A two-dimensional donor in a disc with a magnetic field: local-energy bounds

In effective atomic units, H = ½(−i∇ + A)² − 1/r acts in the 2D continuum region r < 8, with ψ = 0 at r = 8. The vector potential A_φ = 0.025r describes a uniform field B = 0.05. States go as e^(imφ). Bound E, the second level with m = −3, from both sides. Levels are counted within that sector.

Bounds, including intermediate ones, are rounded outwards (lower ones down, upper ones up). Gaps and shortfalls come from the printed numbers.

Here ½(m/r + A_φ)² = 4.5/r² − 0.075 + 0.0003125r². The terms −0.075 + 0.0003125r² are at least −0.075. Removing the wall at r = 8 lowers every level, to the Coulomb level n = 3 + 3/2 = 9/2, so E ≥ −1²/(2·4.5²) − 0.075 ≥ −0.09970. A share 0.23 of the kinetic energy holds −1/r above its level n = 7/2, −(2/49)/0.23. The other 0.77 sees the empty cavity, whose second level exceeds 0.7443, so E ≥ 0.77·0.7443 − (2/49)/0.23 − 0.075 ≥ 0.3206. The tangent 1/r ≤ (63/32)/r² + 8/63 turns the empty cavity's Bessel order 3 into 9/4. That function's second positive zero exceeds 8.757, so E ≥ 8.757²/128 − 8/63 − 0.075 ≥ 0.3971.

Put r = 8x and write the radial function as r³ f(x). On 0 < x < 1,
  Hf = [−25x f″ − 175f′ − (400 + 240x − 64x³)f]/(3200x).
The boundary condition is f(1) = 0. Any such f with one simple node and a bounded local energy e = Hf/f is the second eigenfunction of H − e, with eigenvalue 0, so E lies between the extremes of e. The node is put at x = 5/8. For e to stay finite, f needs f′(0) = −(16/7)f(0) (the cusp), f″(1) = −7f′(1) and f″(5/8) = −(56/5)f′(5/8).

The simplest choice is f = 293125 − 670000x − 628725x² + 2874080x³ − 2661056x⁴ + 792576x⁵ = (1 − x)(5 − 8x)(58625 + 18425x − 171640x² + 99072x³). Then e = (5614250 − 4499375x + 332300x² − 1412380x³ − 686560x⁴ + 396288x⁵)/(11725000 + 3685000x − 34328000x² + 19814400x³), which is least at x = 1 and greatest near x = 0.75, so −0.286 ≤ E ≤ 0.483.

Degree 7 allows:
  f = (1 − x)(5 − 8x)(1225 + 385x − 3251x² + 297x³ + 2700x⁴ − 1248x⁵) = 6125 − 14000x − 11460x² + 46828x³ − 16369x⁴ − 38964x⁵ + 37824x⁶ − 9984x⁷,
  f′ = −14000 − 22920x + 140484x² − 65476x³ − 194820x⁴ + 226944x⁵ − 69888x⁶,
  f″ = −22920 + 280968x − 196428x² − 779280x³ + 1134720x⁴ − 419328x⁵,
  3200x·Hf = 8714000x − 23664900x² + 780200x³ + 47988380x⁴ − 49302480x⁵ + 19932352x⁶ − 6131776x⁷ − 97536x⁸ + 2420736x⁹ − 638976x¹⁰,
  e = (435700 − 50425x − 789215x² + 428140x³ − 89216x⁴ + 79632x⁵ + 43200x⁶ − 19968x⁷)/(980000 + 308000x − 2600800x² + 237600x³ + 2160000x⁴ − 998400x⁵).
Expand both polynomials in x^j(1 − x)^(7 − j):
j | numerator | denominator | ratio
0 | 435700 | 980000 | 0.4446
1 | 2999475 | 7168000 | 0.4185
2 | 8057935 | 19827200 | 0.4064
3 | 10975190 | 26153600 | 0.4196
4 | 7972194 | 17562400 | 0.4539
5 | 2881999 | 6099200 | 0.4725
6 | 448651 | 1137600 | 0.3944
7 | 37848 | 86400 | 0.4381
The denominators are positive, so f has no other zero and e is a weighted mean of the ratios. Rows 6 and 5, rounded outwards, prove 0.3943 ≤ E ≤ 0.4726. Subdivision sharpens that to 0.4193 ≤ E ≤ 0.4446, with e least near x = 0.29.

The next level in the sector is Δ ≈ 0.546 higher. Polynomials that share a numerical solution's node, near x = 0.6222, are fitted to flatten e about its energy. Checked exactly, they give:
degree | lower | upper | gap/Δ | seconds
7 | 0.412 | 0.444 | 0.059 | 0.01
9 | 0.4287 | 0.4303 | 0.0029 | 0.02
11 | 0.429357 | 0.429406 | 9.0e-5 | 0.03
13 | 0.4293788 | 0.4293800 | 2.2e-6 | 0.04
16 | 0.42937935363 | 0.42937935429 | 1.2e-9 | 0.06

At E ≈ 0.4294 the eigenfunction's series begins 1 − 2.29x − 1.75x² + 6.50x³ + 0.287x⁴ − 7.82x⁵, and f/6125 begins 1 − 2.29x − 1.87x² + 7.65x³ − 2.67x⁴ − 6.36x⁵. The printed f of degree 7 has ⟨r⟩ ≈ 4.616, against 4.627 for the eigenfunction (both uncertified). Its bounds are 0.046 Δ apart, while its mean energy is only 5.3e-5 Δ below E (from unrounded values). With the node held at 5/8, the fit of degree 16 gives only 0.421 ≤ E ≤ 0.441, a gap of 0.037 Δ. The comparison bounds fall short of the best upper bound by 0.97 Δ (free atom), 0.20 Δ (shared kinetic energy) and 0.059 Δ (inverse-square tangent).

Local-energy bounds on the same level with ∂ψ/∂r = −σψ at r = 8:
σ | lower | upper
0 | 0.20907 | 0.20908
0.1 | 0.22396 | 0.22397
1 | 0.31918 | 0.31919
∞ (ψ = 0) | 0.42937 | 0.42938